Limits on short-range order in an alloy on the pyrochlore lattice

The infinite pyrochlore lattice has sites (0,0,0), (1,1,0), (1,0,1), (0,1,1), repeated with periods (2,2,0), (2,0,2) and (0,2,2), with metric R² = x² + y² + z². A fraction θ of the sites hold solute atoms (n = 1), and the rest host atoms (n = 0). Each symmetry class of pairs has a mean P = ⟨nᵢnⱼ⟩ and a Warren–Cowley parameter α = (P − θ²)/(θ − θ²).

class | R² | example | pairs per site
1 | 2 | (0,0,0) to (1,1,0) | 3
2 | 6 | (0,0,0) to (2,−1,1) | 6
3′ | 8 | (0,0,0) to (2,2,0), a site at its midpoint | 3
4 | 10 | (0,0,0) to (−3,1,0) | 6

Bound α₄ from both sides, over all arrangements with (θ, α₁, α₂, α₃′) = (1/2, 0.6, 0.2, 0.2), (1/5, 0.4, 0.15, 0.35), (1/2, −0.25, −0.3, 0.8) or (1/2, −0.2, 0.2, −0.15).

An inequality that holds in every state of a small cluster can be averaged over all the cluster's symmetry images. That makes it a linear constraint on the moments (θ, P₁, P₂, P₃′, P₄) in any configuration, periodic or not. Below, a, b, c, … are the values on a cluster's sites, in order, and brackets give the classes of their pairs. Coexisting domains of periodic structures attain any weighted mean of their moments.

For (1/2, 0.6, 0.2, 0.2), P = (1 + α)/4.
On the equilateral triangle a (0,0,0), b (1,1,0), c (1,0,1) [all pairs in class 1], the integer N = a+b+c has ⟨N⟩ = 3θ and ⟨N²⟩ = 3θ + 6P₁, so (N−1)(N−2) ≥ 0 gives L₁ = 1 − 3θ + 3P₁ ≥ 0.
P₁ = (3θ + L₁ − 1)/3 ≥ 1/6, so α₁ ≥ −1/3. Let I be solute atoms only where y ≡ 0 mod 2 (4-site cell, space group Imma), with moments (1/2, 1/6, 1/6, 1/2, 1/6). Pure I attains it.
On (0,0,0), (1,1,0) [in class 1], L₂ = ⟨b(1−a)⟩ = θ − P₁ ≥ 0.
P₁ = θ − L₂ ≤ 1/2, so α₁ ≤ 1. Let II be the pure host, with moments (0, 0, 0, 0, 0). Let III be the pure solute, with moments (1, 1, 1, 1, 1). The mixture (1/2) II + (1/2) III attains it.

Now fix α₁ = 0.6, so that P₁ = 2/5.
On the triangle a (−1,−1,0), b (0,0,0), c (1,0,1) [ab, bc in class 1; ac in 2], (a−b+c)(a−b+c−1) ≥ 0 gives L₃ = θ − 2P₁ + P₂ ≥ 0.
P₂ = 2P₁ + L₃ − θ ≥ 3/10, so α₂ ≥ 1/5. Let IV be solute atoms only where y ≡ 0, 1 mod 4 (8-site cell, space group P-4m2), with moments (1/2, 1/3, 1/6, 1/6, 1/3). The mixture (1/5) II + (3/5) IV + (1/5) III attains it.
On (0,0,0), (1,1,0), (2,−1,1) [ab in 1; ac, bc in 2], (a+b−c)(a+b−c−1) ≥ 0 gives L₄ = θ + P₁ − 2P₂ ≥ 0.
P₂ = (θ + P₁ − L₄)/2 ≤ 9/20, so α₂ ≤ 4/5. Let V be solute atoms only at (0,0,0), (3,2,1), (1,3,2), (2,1,3), with periods (4,0,0), (0,4,0), (0,0,4) (16-site cell, space group P4₃32), with moments (1/4, 0, 1/8, 0, 0). The mixture (1/5) II + (2/5) V + (2/5) III attains it.

Now fix α₂ = 0.2, so that P₁ = 2/5 and P₂ = 3/10.
On (0,0,0), (1,1,0), (2,2,0) [ab, bc in 1; ac in 3′], (a−b+c)(a−b+c−1) ≥ 0 gives L₅ = θ − 2P₁ + P₃′ ≥ 0.
P₃′ = 2P₁ + L₅ − θ ≥ 3/10, so α₃′ ≥ 1/5. Let VI be solute atoms only at (0,0,0), (1,1,0), (1,0,1), (0,1,1), with periods (4,0,0), (0,4,0), (2,2,4) (16-site cell, space group I-42m), with moments (1/4, 1/8, 0, 0, 1/12). The mixture (8/15) VI + (1/5) IV + (4/15) III attains it.
On (0,0,0), (2,2,0), (1,0,1) [ac in 1; bc in 2; ab in 3′], (b+c−a)(b+c−a−1) ≥ 0 gives L₆ = θ − P₁ + P₂ − P₃′ ≥ 0.
P₃′ = θ − P₁ + P₂ − L₆ ≤ 2/5, so α₃′ ≤ 3/5. Let VII be solute atoms only where x + y − z ≡ 0 mod 8 (8-site cell, space group R-3m), with moments (3/8, 1/4, 1/8, 1/4, 0). The mixture (4/5) VII + (1/5) III attains it.

Now fix α₃′ = 0.2, so that P₁ = 2/5, P₂ = 3/10 and P₃′ = 3/10.
On (3,−1,0), (0,0,0), (1,0,1) [bc in 1; ac in 2; ab in 4], (a+b−c)(a+b−c−1) ≥ 0 gives L₇ = θ − P₁ − P₂ + P₄ ≥ 0.
P₄ = P₁ + P₂ + L₇ − θ ≥ 1/5, so α₄ ≥ −1/5. Let VIII be solute atoms only where x + y − z ≡ 0, 6 mod 8 (8-site cell, space group R3m), with moments (1/2, 3/8, 1/4, 1/4, 1/8). The mixture (1/10) II + (4/5) VIII + (1/10) III attains it.
On the sites of L₇, (a−b+c)(a−b+c−1) ≥ 0 gives L₈ = θ − P₁ + P₂ − P₄ ≥ 0.
P₄ = θ − P₁ + P₂ − L₈ ≤ 2/5, so α₄ ≤ 3/5. Let IX be solute atoms only at (0,0,0), (3,3,0), (3,0,3), (0,3,3), with periods (4,0,0), (0,4,0), (0,0,4) (16-site cell, space group P-43m), with moments (1/4, 1/8, 0, 0, 1/8). The mixture (8/15) IX + (1/5) IV + (4/15) III attains it. These bounds on α₄ span 40% of a lone pair's range, −1 to 1.

For (1/5, 0.4, 0.15, 0.35), P = (1 + 4α)/25, so P₁ = 13/125, P₂ = 8/125 and P₃′ = 12/125.
Trivially P₄ ≥ 0, so α₄ ≥ −1/4. Let X be solute atoms only at (0,0,0), (5,1,0), (3,3,0), (1,5,0), (1,0,1), (0,1,1), with periods (2,2,4), (−2,4,2), (4,4,−4) (36-site cell, space group P31m), with moments (1/6, 1/36, 0, 0, 0). Let XI be solute atoms only at (0,0,0), (1,1,0), (1,0,1), (0,3,3), with periods (2,0,2), (2,4,−2), (−2,4,2) (16-site cell, space group Ama2), with moments (1/4, 1/8, 1/16, 1/24, 0). The mixture (167/475) II + (252/2375) X + (256/2375) V + (144/2375) XI + (888/2375) VII attains it.
On (3,−1,0), (0,0,0), (2,2,0) [bc in 3′; ab, ac in 4], (b+c−a)(b+c−a−1) ≥ 0 gives L₉ = θ + P₃′ − 2P₄ ≥ 0.
P₄ = (θ + P₃′ − L₉)/2 ≤ 37/250, so α₄ ≤ 27/40. Let XII be solute atoms only where z ≡ 0 mod 3 (12-site cell, space group I4₁/amd), with moments (1/3, 1/9, 0, 1/9, 2/9). Let XIII be solute atoms only at (0,0,0), (1,1,0), (2,0,2), (3,1,2), (1,2,3), (0,3,3), (1,0,5), (0,1,5), with periods (4,0,0), (0,4,0), (2,2,4) (16-site cell, space group I-42d), with moments (1/2, 1/6, 1/3, 1/6, 1/4). Let XIV be solute atoms only at (0,0,0), (1,1,0), (−2,2,0), (−1,3,0), (1,0,1), (0,1,1), (3,2,1), (2,3,1), (0,−2,2), (−2,0,2), (3,1,2), (1,3,2), (0,−1,3), (−1,0,3), (2,1,3), (1,2,3), with periods (4,4,0), (4,0,4), (0,4,4) (32-site cell, space group F-43m), with moments (1/2, 1/4, 1/4, 0, 1/4). The mixture (263/500) II + (189/500) XII + (3/250) XIII + (4/125) XIV + (13/250) III only reaches 107/160. These bounds on α₄ span 74% of a lone pair's range, −1/4 to 1.

For (1/2, −0.25, −0.3, 0.8), P = (1 + α)/4, so P₁ = 3/16, P₂ = 7/40 and P₃′ = 9/20.
On a (−1,0,−1), b (0,0,0), c (−3,1,0), d (−1,3,0), e (0,1,1) [ab, be in 1; ac, ae, de in 2; cd in 3′; ad, bc, bd, ce in 4], N = a+b+c+d+e has ⟨N⟩ = 5θ and ⟨N²⟩ = 5θ + 4P₁ + 6P₂ + 2P₃′ + 8P₄, so (N−2)(N−3) ≥ 0 gives L₁₀ = 3 − 10θ + 2P₁ + 3P₂ + P₃′ + 4P₄ ≥ 0.
P₄ = (10θ + L₁₀ − 3 − 2P₁ − 3P₂ − P₃′)/4 ≥ 13/80, so α₄ ≥ −7/20. Let XV be solute atoms only at (0,0,0), (1,1,0), (5,1,0), (3,3,0), (1,5,0), (1,0,1), (0,1,1), (2,3,1), (0,−2,2), (1,−1,2), (1,−2,3), (0,3,3), (0,1,5), with periods (2,0,2), (0,6,2), (4,4,−4) (28-site cell, space group C2/m), with moments (13/28, 5/21, 5/28, 1/4, 5/42). Let XVI be solute atoms only at (0,0,0), (4,0,0), (5,1,0), (3,3,0), (1,5,0), (3,−2,1), (1,0,1), (5,0,1), (0,1,1), (3,2,1), (2,3,1), (1,−1,2), (1,−2,3), (1,2,3), (0,3,3), (0,1,5), with periods (2,0,2), (4,4,−4), (−4,4,4) (32-site cell, space group C2/m), with moments (1/2, 11/48, 5/24, 1/4, 1/6). Let XVII be host atoms only at (1,1,−4), (1,−1,−2), (−1,1,−2), (3,1,−2), (1,3,−2), (1,−2,−1), (0,−1,−1), (4,−1,−1), (−1,0,−1), (−2,1,−1), (−1,4,−1), (−1,−1,0), (0,0,0), (1,1,0), (2,2,0), (3,3,0), (0,4,0), (4,4,0), (1,5,0), (1,−4,1), (−1,−2,1), (3,−2,1), (−2,−1,1), (1,0,1), (−4,1,1), (0,1,1), (3,2,1), (−2,3,1), (0,5,1), (2,0,2), (3,1,2), (0,2,2), (4,2,2), (5,3,2), (−2,4,2), (3,5,2), (1,−2,3), (3,0,3), (−2,1,3), (5,2,3), (0,3,3), (2,5,3), (2,−2,4), (−1,−1,4), (0,0,4), (4,0,4), (−2,2,4), (0,4,4), (1,0,5), (0,1,5), (3,2,5), (2,3,5), with periods (6,6,0), (6,0,6), (0,6,6) (108-site cell, space group R3m), with moments (14/27, 31/108, 23/108, 13/54, 7/36). The mixture (14/335) XV + (269/335) I + (17/335) XVI + (8/335) VIII + (27/335) XVII only reaches −338/1005.
On (3,0,−1), (0,0,0), (2,2,0) [ac in 2; bc in 3′; ab in 4], (a−b+c)(a−b+c−1) ≥ 0 gives L₁₁ = θ + P₂ − P₃′ − P₄ ≥ 0.
P₄ = θ + P₂ − P₃′ − L₁₁ ≤ 9/40, so α₄ ≤ −1/10. Let XVIII be solute atoms only at (1,0,−3), (−1,1,−2), (0,2,−2), (1,3,−2), (0,0,0), (1,1,0), (0,4,0), (1,5,0), (0,1,1), (1,4,1), (0,−1,3), (−1,0,3), (1,2,3), (0,3,3), (0,1,5), (0,2,6), with periods (2,−2,0), (4,4,0), (2,2,8) (32-site cell, space group Cmce), with moments (1/2, 5/24, 1/6, 1/3, 1/3). The mixture (1/80) II + (27/40) I + (3/10) XVIII + (1/80) III attains it. These bounds on α₄ span 13% of a lone pair's range, −1 to 1. They rule out α₄ = 0.

For (1/2, −0.2, 0.2, −0.15), P = (1 + α)/4, so P₁ = 1/5, P₂ = 3/10 and P₃′ = 17/80.
On a (0,−1,−1), b (3,0,−1), c (2,1,−1), d (3,−1,0), e (0,0,0), f (2,2,0), g (2,−1,1), k (0,1,1), l (3,2,1), m (2,0,2), o (3,1,2), p (0,2,2), add these lines, whose means follow the arrows:
  −(a + p) − 3(e + k) − 4(c + f + g + m) − 5(b + d + l + o) → −44θ
  2(bc + dg + fl + mo) + ae + bd + kp + lo − 2ek → 10P₁
  ce + eg + fk + km → 4P₂
  ck + ef + em + gk − (ak + ep) → 2P₃′
  2(be + bm + bo + cm + co + de + df + dl + fg + gl + kl + ko) + ab + ad + lp + op → 28P₄
Over 2¹² states the least sum is −14, so L₁₂ = 7 − 22θ + 5P₁ + 2P₂ + P₃′ + 14P₄ ≥ 0.
P₄ = (22θ + L₁₂ − 7 − 5P₁ − 2P₂ − P₃′)/14 ≥ 5/32, so α₄ ≥ −3/8. Let XIX be solute atoms only where 2x + y ≡ 0, 3 mod 4 (8-site cell, space group P4₁22), with moments (1/2, 1/6, 1/3, 1/6, 1/6). Let XX be solute atoms only at (2,1,−1), (0,0,0), (1,1,0), (2,2,0), (3,3,0), (1,0,1), (0,1,1), (−1,2,1), (3,2,1), (1,−1,2), (2,0,2), (0,2,2), (1,3,2), (3,0,3), (2,1,3), (0,3,3), with periods (4,4,0), (4,0,4), (0,4,4) (32-site cell, space group R32), with moments (1/2, 5/16, 9/32, 1/4, 1/8). The mixture (279/4240) I + (549/848) XIX + (27/265) XVI + (49/265) XX only reaches −193/530.
On a cluster of 18 sites, optimized weights (not listed), checked on all 2¹⁸ states, give L₁₃ = 1 + 9θ + 17P₁ − 10P₂ + 12P₃′ − 28P₄ ≥ 0.
P₄ = (1 + 9θ + 17P₁ − 10P₂ + 12P₃′ − L₁₃)/28 ≤ 169/560, so α₄ ≤ 29/140. Let XXI be solute atoms only at (0,0,0), (2,2,0), (1,5,0), (0,1,1), (3,2,1), (1,4,1), (1,3,2), (0,3,3), with periods (2,0,2), (2,4,−2), (−2,4,2) (16-site cell, space group C2/c), with moments (1/2, 1/6, 1/4, 1/3, 1/3). Let XXII be host atoms only where z ≡ 0 mod 3 (12-site cell, space group I4₁/amd), with moments (2/3, 4/9, 1/3, 4/9, 5/9). The mixture (3/20) XII + (3/40) XXI + (111/160) XIII + (3/64) XXII + (11/320) III only reaches 27/160. These bounds on α₄ span 29% of a lone pair's range, −1 to 1.

The searches whose results were kept took 2 s.